Sums of squares for a spin-½ chain with XYY, YYX, YZY and Z terms

Each site n ∈ ℤ has a spin ½, with Pauli matrices Xₙ, Yₙ, Zₙ, and

H = Σₙ [XₙYₙ₊₁Yₙ₊₂ + YₙYₙ₊₁Xₙ₊₂ + 0.5 YₙZₙ₊₁Yₙ₊₂ − 0.5 Zₙ].

Bound the ground-state energy per site, e, by writing H as a constant plus squares.

Bounds are rounded outwards (lower ones down, upper ones up), but values after ≈ are rounded to the nearest. Gaps come from the printed numbers.

Term by term, e ≥ −3. Anticommuting terms do better, with a term shared among its translates where that helps: (0.5Y₁Z₂Y₃ + 0.5X₂Y₃Y₄ + 0.5X₃Y₄Y₅ − 0.5Z₃)² = 1 and ((1/3)Y₁Y₂X₃ + (1/3)Y₂Y₃X₄ + (1/3)Y₃Y₄X₅)² = 1/3, so e ≥ −1 − √(1/3) ≥ −1.578.

A square A†A has a nonnegative mean, and a Pauli string's lies in [−1, 1]. Write ≃ for equality once summed over translates.
A = 6 − 2Z₃ + 2X₁Y₂Y₃ + 2Y₁Z₂Y₃ + 3X₂Y₃Y₄ + 3X₃Y₄Y₅ has A†A = 66 − 24Z₃ − 8Z₁X₂ + 24X₁Y₂Y₃ + 24Y₁Z₂Y₃ + 36X₂Y₃Y₄ + 36X₃Y₄Y₅ ≃ 66 − 24Z₁ − 8Z₁X₂ + 96X₁Y₂Y₃ + 24Y₁Z₂Y₃.
B = 10 − 3Z₃ + Z₂X₃ + 5Y₁Y₂X₃ + 4Y₂Y₃X₄ + 3Y₃Y₄X₅ + 3Y₃Z₄Y₅ has B†B = 169 − 60Z₃ + 20Z₂X₃ − 18X₄Z₅ + 100Y₁Y₂X₃ + 8X₂Z₃X₄ + 80Y₂Y₃X₄ + 60Y₃Y₄X₅ + 60Y₃Z₄Y₅ ≃ 169 − 60Z₁ − 18X₁Z₂ + 20Z₁X₂ + 8X₁Z₂X₃ + 240Y₁Y₂X₃ + 60Y₁Z₂Y₃.
The summand of H is then ≃ (1/96) A†A + (1/240) B†B − 167/120 + (3/40) X₁Z₂ − (1/30) X₁Z₂X₃, so e ≥ −167/120 − 3/40 − 1/30 = −3/2 ≈ −1.5000.

Matrix-product states of bond dimension χ give e ≤ −1.174 (χ = 2), −1.267 (χ = 4), −1.272 (χ = 8) and −1.273 (χ = 16 to 32). From its unrounded means, the best has ⟨A†A⟩ = 8.14 and ⟨B†B⟩ = 19.2. With their weights these contribute 0.085 + 0.080 = 0.165 to its excess of about 0.227 over −3/2, and the leftover strings the rest. The best product state found has −0.870, which puts the correlation energy at about 0.403. Gaps to −1.273 below are fractions of that.

A semidefinite program finds the best squares built from all strings, of limited length, in a window of sites, with leftover terms of H bounded by their size:

most factors | most sites spanned | window | strings | e ≥ | gap | time
1 | 1 | 4 | 13 | −3 | 429% | 0.01 s
1 | 1 | 12 | 37 | −3 | 429% | 0.02 s
2 | 2 | 4 | 40 | −1.621 | 86% | 0.02 s
2 | 2 | 10 | 112 | −1.589 | 78% | 0.3 s
2 | 3 | 6 | 100 | −1.397 | 31% | 0.2 s
3 | 3 | 4 | 112 | −1.504 | 57% | 0.1 s
3 | 3 | 6 | 208 | −1.334 | 15% | 2 s
2 | 3 | 10 | 184 | −1.382 | 27% | 2 s

So −1.334 ≤ e ≤ −1.273. The lower bound comes from the row (3, 3, 6), by a separate certificate that is not printed. The row (2, 3, 6) falls from −1.397 to −1.503 when the squares may not use Yₙ anywhere, −1.449 without XₙYₙ₊₁, −1.449 without YₙXₙ₊₁, −1.434 without YₙYₙ₊₁, −1.430 without YₙXₙ₊₂, −1.429 without ZₙXₙ₊₁, −1.429 without XₙZₙ₊₁ and −1.425 without Xₙ. Other strings, which it uses no more than these, were not tested.

uncertified mean | best row's optimum | trial state
XₙYₙ₊₁Yₙ₊₂ | −0.509 | −0.450
YₙYₙ₊₁Xₙ₊₂ | −0.509 | −0.450
YₙZₙ₊₁Yₙ₊₂ | −0.292 | −0.352
Zₙ | 0.339 | 0.395
XₙZₙ₊₁ | −0.308 | −0.406
ZₙXₙ₊₁ | −0.308 | −0.406
XₙZₙ₊₁Xₙ₊₂ | 0.340 | 0.478